Three electrons on a ring with two barriers

Three electrons (ħ = m = 1) move in the continuum on a ring of circumference 6, with −3 ≤ x ≤ 3, in the potential v(x) = 0.2χ[−1.5, −0.5] + χ[0.5, 1.5], where χ is 1 on its interval and 0 elsewhere. They have the softened Coulomb repulsion w(r) = 1/√(r² + 0.25) along the chord r = (6/π)|sin(πΔx/6)|. E is the lowest doublet without flux. What does a flux Φ of half a quantum do?

Bounds, including those on w and one-electron levels, are rounded outwards (lower ones down, upper ones up). Tabulated gaps come from the printed numbers.

The lowest one-electron levels are:
Φ | orbital | free wavenumber | energy to first order in v | certified at least
0 | 1 | 0 | 0 + 0.200 | 0.131
0 | 2, 3 | ±(1/3)π | 0.548 + 0.200 ± 0.126 | 0.624, 0.858
0 | 4, 5 | ±(2/3)π | 2.193 + 0.200 ± 0.063 | 2.321, 2.498
½ | 1, 2 | ±(1/6)π | 0.137 + 0.200 ± 0.146 | 0.185, 0.407
½ | 3, 4 | ±(1/2)π | 1.234 + 0.200 ± 0.127 | 1.300, 1.585
Dropping w gives E ≥ 2 × 0.131 + 0.624 = 0.886, and w ≥ w(6/π) ≥ 0.506 for each of three pairs raises that to 2.404.

A preliminary trial state gives E ≤ 3.24. Bazley's inequality w ≥ P[P(w + c)⁻¹P]⁻¹P − c holds for any projection P and shift c > 0. If P keeps the orbital products with energy under the cutoff 3.24 + 3c, all others stay at or above 3.24, and a finite matrix gives the bound. Projected singly, the pairs in the orbitals (1,1,2), even or odd under exchange, would trade means for harmonic means:
pair | number | ⟨w⟩ | 1/⟨1/(w + 0.15)⟩ − 0.15
(1,1) even | 1 | 0.969 | 0.812
(1,2) odd | 1.5 | 0.894 − 0.277 ≈ 0.617 | 0.592
(1,2) even | 0.5 | 0.894 + 0.277 ≈ 1.171 | 1.005
First order is about 0.886 + 0.969 + 1.5 × 0.617 + 0.5 × 1.171 ≈ 3.366. The cutoff 3.69 keeps 19 doublets and gives 3.208. The best trial state's main configurations in the first eight orbitals have these uncertified weights.
orbitals | energy | in that matrix's lowest state | in the best trial state
(1,1,2) | 2 × 0.131 + 0.624 = 0.886 | 0.9329 | 0.9217
(1,2,3) | 0.131 + 0.624 + 0.858 = 1.613 | 0.0287 | 0.0306
(2,3,3) | 0.624 + 2 × 0.858 = 2.340 | 0.0185 | 0.0225
(1,2,5) | 0.131 + 0.624 + 2.498 = 3.253 | 0.0051 | 0.0064
(1,3,4) | 0.131 + 0.858 + 2.321 = 3.310 | 0.0047 | 0.0057
(1,1,3) | 2 × 0.131 + 0.858 = 1.120 | 0.0058 | 0.0053
(1,1,4) | 2 × 0.131 + 2.321 = 2.583 | 0.0032 | 0.0036
all others | – | 0.0011 | 0.0042

Rayleigh–Ritz gives upper bounds, and gaps are relative to w's effect, 2.35.
c | cutoff | states | lower | upper | gap | time
0.15 | 3.69 | 19 | 3.208 | 3.250 | 1.8% | 30 ms
1 | 6.24 | 48 | 3.229 | 3.241 | 0.51% | 30 ms
3 | 12.24 | 140 | 3.2360 | 3.2374 | 0.060% | 40 ms
7 | 24.24 | 401 | 3.23696 | 3.23708 | 0.0051% | 0.095 s
15 | 48.24 | 1132 | 3.237028 | 3.237049 | 0.00089% | 0.75 s
So 3.237028 ≤ E ≤ 3.237049. Even without w, the enclosures of the orbital energies would leave a gap of 1.2×10⁻⁵. The trial state has ⟨Σw⟩ ≈ 2.24 and largest natural occupations 1.921, 0.993, 0.071, 0.008.

The same method encloses the other states.
state | bound without w | main orbitals and weight | lower | upper | minus E
lowest quartet at Φ = 0 | 1.613 | (1,2,3), over 99% | 3.605176 | 3.605199 | [0.368127, 0.368171]
lowest doublet at Φ = ½ | 0.777 | (1,1,2), 93% | 3.134430 | 3.134453 | [−0.102619, −0.102575]
lowest quartet at Φ = ½ | 1.892 | (1,2,3), 99% | 3.875617 | 3.875638 | [0.638568, 0.638610]
The flux lowers the ground state by between 0.102575 and 0.102619. The ground state is a doublet at both fluxes.

Other repulsions give:
w | ground state at Φ = 0 | at Φ = ½ | shift
0.1/√(r² + 0.25) | doublet [1.13391, 1.13393] | doublet [1.02478, 1.02480] | [−0.10915, −0.10911]
0.25/√(r² + 0.25) | doublet [1.49791, 1.49794] | doublet [1.39027, 1.39030] | [−0.10767, −0.10761]
0.5/√(r² + 0.25) | doublet [2.09141, 2.09145] | doublet [1.98602, 1.98606] | [−0.10543, −0.10535]
1.5/√(r² + 0.25) | doublet [4.33818, 4.33824] | doublet [4.23626, 4.23632] | [−0.10198, −0.10186]